Blume–Capel model on the flattened diamond lattice, with J₁, J₂ and D

The infinite flattened diamond lattice has sites (0,0,0), (1,1,1), repeated with periods (0,0,4), (2,0,2) and (0,2,2), with metric R² = 7x² + 7y² + z². Each site has a spin S = 0 or ±1, and H = Σ J SᵢSⱼ + Σ D Sᵢ², counting each pair once, with couplings labelled by symmetry class.

class | R² | example | pairs per site
1 | 15 | (0,0,0) to (1,1,1) | 2
2 | 16 | (0,0,0) to (0,0,4) | 1

Bound the ground-state energy per site, E₀, for (J₁, J₂, D) = (2, 1, 1), (3, 3, 4) and (−5, 5, 1).

With spatial averages Q = ⟨S²⟩ and C = ⟨SᵢSⱼ⟩, the energy per site is E = 2J₁C₁ + J₂C₂ + DQ. An inequality that holds in every state of a small cluster can be averaged over all the cluster's symmetry images. That makes it a linear constraint on these moments in any configuration, periodic or not. Below, a, b, c, … are the values on a cluster's sites, in order, and brackets give the classes of their pairs. Each step adds a constraint that the last optimum violates, and minimizes E again. The steps were picked from a wider search, with the final certificate known.

For (2, 1, 1), E = Q + 4C₁ + C₂. Term by term, E ≥ −5 at the moments (Q, C₁, C₂) = (0, −1, −1).
On the pair a (0,0,0), b (1,1,1) [in class 1], a² + b² + 2ab ≥ 0 in all 3² states, so L₁ = Q + C₁ ≥ 0. It was −1 at the last optimum; now linear programming gives E ≥ −4 at (1, −1, −1).
On the tetrahedron a (0,0,0), b (1,1,1), c (2,0,2), d (0,0,4) [ab, bc in class 1; ad in 2; ac, cd in a further class 4, with R² = 32], 2ab + ac + ad + 2bc − cd ≥ −3 in all 3⁴ states, so L₂ = 3 + 4C₁ + C₂ ≥ 0. It was −2; now E ≥ −5/2 at (1/2, −1/2, −1).
On the sites of L₂, 3a² + 2b² + d² + 4ab + ac + 2ad + 2bc − cd ≥ 0 in all 3⁴ states, so L₃ = 3Q + 3C₁ + C₂ ≥ 0. It was −1; now E ≥ −9/4 at (3/4, −3/4, 0).
On the sites of L₂, 2a² + 3b² + c² + 4ab + ac + ad + 3bc − cd ≥ 0 in all 3⁴ states, so L₄ = 6Q + 7C₁ + C₂ ≥ 0. It was −3/4; now E ≥ −11/5 at (4/5, −3/5, −3/5).
The certificate is E + 11/5 = (11/15)L₂ + (1/5)L₃ + (1/15)L₄, in which no term is negative. From above, a search of periodic cells suggests S = 0 where z ≡ 0 mod 5; S = −1 for 2, 4; otherwise S = +1 (10-site cell). Per cell SᵢSⱼ sums to −12 over 20 and −6 over 10 pairs, which matches the optimum, so E₀ = −11/5.
Relative to the ordering energy (a uniformly random configuration’s energy minus this one’s), 2/3 + 11/5 = 43/15, the gap went 98%, 63%, 10%, 1.7%, 0, and dropping one constraint reopens it to 19% (L₂), 1.7% (L₃) or 1.7% (L₄). For general couplings the multipliers are (6J₁ + 3J₂ − 4D)/15 on L₂, (8J₂ + D − 4J₁)/5 on L₃ and (6J₁ − 12J₂ + D)/15 on L₄. Varying D alone, the proof holds for 0 ≤ D ≤ 15/4. Below 0 the structure is beaten by S = −1 where x ≡ 1 mod 2; otherwise S = +1 (2-site cell), with moments (1, −1, 1).

For (3, 3, 4), E = 4Q + 6C₁ + 3C₂. With L₁ to L₄, E ≥ −8/3 at (5/6, −1/2, −1).
On (0,0,0), (0,0,4) [in class 2], a² + b² + 2ab ≥ 0 in all 3² states, so L₅ = Q + C₂ ≥ 0. It was −1/6; now E ≥ −27/11 at (9/11, −6/11, −9/11).
On a (0,0,0), b (1,1,1), c (2,0,2), d (0,0,4), e (1,1,5), add these lines, whose means follow the arrows:
  b² + e² → 2Q
  2bc + ab + de → 4C₁
  2be → 2C₂
  ac − cd → 0, in class 4
Over 3⁵ states the least sum is −2, so L₆ = 1 + Q + 2C₁ + C₂ ≥ 0. It was −1/11; now E ≥ −9/4 at (3/4, −1/2, −3/4).
The certificate is E + 9/4 = (1/2)L₃ + (1/4)L₅ + (9/4)L₆. Take S = 0 where z ≡ 1, 5 mod 8; S = −1 for 0, 3, 6; otherwise S = +1 (8-site cell). Per cell SᵢSⱼ sums to −8 over 16 and −6 over 8 pairs, which matches the optimum, so E₀ = −9/4.
Relative to the ordering energy, 8/3 + 9/4 = 59/12, the gap went 8.5%, 4.2%, 0, and dropping one constraint reopens it to 1.0% (L₃), 1.7% (L₅) or 4.2% (L₆). As Q = 3/4 + (1/2)L₃ + (1/4)L₅ − (3/4)L₆, any configuration within ε of E₀ has 3/4 − (1/3)ε ≤ Q ≤ 3/4 + ε.

For (−5, 5, 1), E = Q − 10C₁ + 5C₂. With L₁ to L₆, E ≥ −14 at (1, 1, −1).
On the sites of L₂, −2ab + ac + ad − 2bc − cd ≥ −3 in all 3⁴ states, so L₇ = 3 − 4C₁ + C₂ ≥ 0. It was −2; now E ≥ −9 at (1, 1/2, −1).
The certificate is E + 9 = L₅ + (5/2)L₇ + (3/2)(1 + C₂). Take S = −1 where x + y − z ≡ 0, 1 mod 8; otherwise S = +1 (4-site cell). Per cell SᵢSⱼ sums to 4 over 8 and −4 over 4 pairs, which matches the optimum, so E₀ = −9.
Relative to the ordering energy, 2/3 + 9 = 29/3, the gap went 52%, 0, and dropping one constraint reopens it to 10% (L₅) or 52% (L₇). The simpler choice of S = +1 everywhere has moments (1, 1, 1), so the certificate's nonzero terms are L₅ = 2 and 1 + C₂ = 2, and it lies 2 + (3/2)·2 = 5 above the lower bound.

The searches whose results were kept took 0.4 s.